Three pairs in 10 levels of a Dirac cone, with a repulsion that is offset near the Fermi level

A grain has 10 twofold levels at ε₁, …, ε₁₀ = 0, 0.8, 1.9, 5, 6.1, 6.9, 7.5, 8.1, 8.6, 9. With b_i† creating a pair in level i and n_i = b_i†b_i = 0 or 1, H = Σ 2ε_i n_i − Σ G_ij b_i†b_j, where G_ij = 0 if both i and j lie in 2…5, and −1 otherwise. Bound the lowest energy E of 6 electrons that are all paired (120 states).

Bounds are rounded outwards (lower ones down, upper ones up). Gaps come from the printed numbers.

The best single filling of three levels gives E ≤ 5.4 + 1 = 6.4. Second-order perturbation theory lowers that by 1²/9 + 1²/11 + 1²/11.2 + 1²/12.2 + … (17 terms) ≈ 1.225, to 5.175, which the bounds below show to be under E. ⟨H⟩ is linear in the positive matrix P_ij = ⟨b_i†b_j⟩ of trace 3, and a single pair's energies are ≥ −0.05, 1.80, 3.68, 9.56, …, so E ≥ 3·(−0.05) = −0.15. Yang's cap of 3·8/10 = 12/5 on P's eigenvalues gives E ≥ (12/5)·(−0.05) + (3/5)·1.80 ≥ 0.96.

Projected BCS gives E ≤ 5.6512 and diagonalization gives E ≤ 5.4682, a gain of 0.9318 on the single filling, and gaps are shares of that. Minimizing ⟨H⟩ under more and more conditions that every state obeys (⪰ 0 marks a Gram matrix) gives lower bounds:
(1) P ⪰ 0, ⟨n_i⟩ ≤ 1 and Σ⟨n_i⟩ = 3 (55 moments, 20 ms): E ≥ 1.7248, gap 402%. This optimum has |P(1,2)| = 1.00, above √((1 − ⟨n₁⟩)(1 − ⟨n₂⟩)) = √((1 − 1.00)(1 − 1.00)), which (2) forbids.
(2) Holes, ⟨b_i b_j†⟩ ⪰ 0 (55 moments, 20 ms): E ≥ 5.4573, gap 1.2%.
(3) Positive density matrices for all 45 sets of two levels (100 moments, 0.1 s): E ≥ 5.4573, no gain to these digits.
(4) ⟨n_i n_j⟩ ⪰ 0 and Σ_j ⟨n_i n_j⟩ = 3⟨n_i⟩ (100 moments, 0.1 s): E ≥ 5.4573, no gain to these digits. This optimum violates (5), with the eigenvalue −0.0071 at k = 4.
(5) The 20 matrices ⟨m b_i†b_j + (1 − m) b_j b_i†⟩ ⪰ 0, with m = n_k or 1 − n_k and i, j ≠ k (100 moments, 0.2 s): E ≥ 5.4573, no gain to these digits.
(6) Both halves of (5) separately, with Σ_(k≠i,j) ⟨n_k b_i†b_j⟩ = 2 P_ij for i ≠ j (460 moments, 0.4 s): E ≥ 5.4643, gap 0.42%.
At (5), dropping (2) gives 5.4474, (3) gives 5.4573 and (4) gives 5.4573.

Some of the moments at some of these optima (uncertified), beside the trial states':
optimum | (1) | (2) | (4) | (6) | projected BCS | diagonalization
⟨n₁⟩ | 1.00 | 0.98 | 0.98 | 0.98 | 0.99 | 0.98
⟨n₂⟩ | 1.00 | 0.98 | 0.98 | 0.98 | 0.99 | 0.98
⟨n₃⟩ | 0.93 | 0.97 | 0.97 | 0.97 | 0.99 | 0.98
⟨n₄⟩ | 0.03 | 0.01 | 0.01 | 0.01 | 0.0002 | 0.01
⟨n₅⟩ | 0.02 | 0.01 | 0.01 | 0.01 | 0.0001 | 0.01
⟨n₆⟩ | 0.01 | 0.01 | 0.01 | 0.01 | 0.01 | 0.01
⟨n₇⟩ | 0.01 | 0.01 | 0.01 | 0.01 | 0.01 | 0.01
⟨n₁₀⟩ | 0.004 | 0.01 | 0.01 | 0.01 | 0.01 | 0.01
P(3,1) | −0.96 | 0.002 | 0.002 | 0.001 | 0.01 | 0.002
P(3,2) | 0.96 | 0.02 | 0.02 | 0.02 | 0.01 | 0.02
P(3,4) | 0.17 | 0.06 | 0.06 | 0.06 | −0.01 | 0.06
P(3,5) | 0.13 | 0.04 | 0.04 | 0.04 | −0.01 | 0.04
P(3,10) | −0.06 | −0.05 | −0.05 | −0.05 | −0.05 | −0.05
P's top eigenvalue | 3.00 | 1.04 | 1.04 | 1.04 | 1.05 | 1.04

In all, E is 5.4643 to 5.4682, with the lower bound from step (6), whose own certificate isn't printed. Other sectors are bounded by separate runs of step (6) and of the trial states. A single electron added to level 4 blocks it and brings ε = 5, for an energy of 10.5676 to 10.5700, while 3 pairs have 5.4643 to 5.4682 and 4 have 14.9960 to 15.0135. The first minus the mean of the other two, an odd–even difference, is 0.3267 to 0.3399, so an unpaired electron in this level costs energy.